Sums of squares for a spin-½ chain with XXZ, ZXX, XZ, ZX and Z terms

Each site n ∈ ℤ has a spin ½, with Pauli matrices Xₙ, Yₙ, Zₙ, and

H = Σₙ [XₙXₙ₊₁Zₙ₊₂ + ZₙXₙ₊₁Xₙ₊₂ − XₙZₙ₊₁ − ZₙXₙ₊₁ + Zₙ].

Bound the ground-state energy per site, e, by writing H as a constant plus squares.

Bounds are rounded outwards (lower ones down, upper ones up). Gaps come from the printed numbers.

Term by term, e ≥ −5. Anticommuting terms do better, with a term shared among its translates where that helps: (X₁X₂Z₃ − X₁Z₂ + Z₁)² = 3 and (0.5Z₁X₂X₃ + 0.5Z₂X₃X₄ − Z₃X₄)² = 1.5, so e ≥ −√3 − √1.5 ≥ −2.957.

A square A†A has a nonnegative mean, and a Pauli string's lies in [−1, 1]. Write ≃ for equality once summed over translates.
A = 12 + 5Z₃ − 7X₃Z₄ + 4X₁X₂Z₃ + 6X₃X₄Z₅ has A†A = 270 + 120Z₃ + 40X₁X₂ − 168X₃Z₄ + 96X₁X₂Z₃ + 144X₃X₄Z₅ ≃ 270 + 120Z₁ + 40X₁X₂ − 168X₁Z₂ + 240X₁X₂Z₃.
B = 5 − 3X₁Z₂ − 3X₂Z₃ + 2X₂X₃Z₄ has B†B = 47 − 30X₁Z₂ − 30X₂Z₃ + 20X₂X₃Z₄ ≃ 47 − 60X₁Z₂ + 20X₁X₂Z₃.
C = 10 + 4Z₃ − 2X₂X₃ − 6Z₂X₃ + 3Z₁X₂X₃ + 3Z₃X₄X₅ has C†C = 174 − 12Z₁ + 80Z₃ − 40X₂X₃ − 120Z₂X₃ + 24X₄X₅ + 60Z₁X₂X₃ + 60Z₃X₄X₅ ≃ 174 + 68Z₁ − 16X₁X₂ − 120Z₁X₂ + 120Z₁X₂X₃.
The summand of H is then ≃ 0.00361 A†A + 0.0066 B†B + 0.00833 C†C − 2.73432 + 0.00036 Z₁ − 0.01112 X₁X₂ + 0.00248 X₁Z₂ − 0.0004 Z₁X₂ + 0.0016 X₁X₂Z₃ + 0.0004 Z₁X₂X₃, so e ≥ −2.75068, after subtracting the sizes of the leftover strings.

Matrix-product states of bond dimension χ give e ≤ −2.568 (χ = 2), −2.5808 (χ = 4) and −2.5810 (χ = 8 to 32). From its unrounded means, the best has ⟨A†A⟩ = 18.2, ⟨B†B⟩ = 4.4 and ⟨C†C⟩ = 7.6. With their weights these contribute 0.066 + 0.029 + 0.063 = 0.158 to its excess of about 0.170 over −2.75068, and the leftover strings the rest. The best product state found has −2.4142, which puts the correlation energy at about 0.1668. Gaps to −2.5810 below are fractions of that.

A semidefinite program finds the best squares built from all strings, of limited length, in a window of sites, with leftover terms of H bounded by their size:

most factors | most sites spanned | window | strings | e ≥ | gap | time
1 | 1 | 4 | 13 | −4.189 | 964% | 0.01 s
1 | 1 | 12 | 37 | −4.185 | 962% | 0.02 s
2 | 2 | 4 | 40 | −2.651 | 42% | 0.02 s
2 | 2 | 10 | 112 | −2.600 | 11% | 0.3 s
2 | 3 | 6 | 100 | −2.5868 | 3.5% | 0.3 s
3 | 3 | 4 | 112 | −2.598 | 10% | 0.2 s
3 | 3 | 6 | 208 | −2.5863 | 3.2% | 3 s
2 | 3 | 10 | 184 | −2.5825 | 0.90% | 2 s

So −2.5825 ≤ e ≤ −2.5810. The lower bound comes from the row (2, 3, 10), by a separate certificate that is not printed. The row (2, 3, 6) falls from −2.5868 to −2.5881 when the squares may not use Xₙ anywhere, −2.5878 without Yₙ, −2.5876 without YₙXₙ₊₁, −2.5876 without XₙYₙ₊₁, −2.5875 without Zₙ, −2.5873 without XₙXₙ₊₁, −2.5873 without XₙZₙ₊₁ and −2.5873 without ZₙXₙ₊₁. Other strings, which it uses no more than these, were not tested.

uncertified mean | best row's optimum | trial state
XₙXₙ₊₁Zₙ₊₂ | −0.416 | −0.414
ZₙXₙ₊₁Xₙ₊₂ | −0.416 | −0.414
XₙZₙ₊₁ | 0.571 | 0.572
ZₙXₙ₊₁ | 0.571 | 0.572
Zₙ | −0.607 | −0.610
XₙXₙ₊₁ | 0.417 | 0.419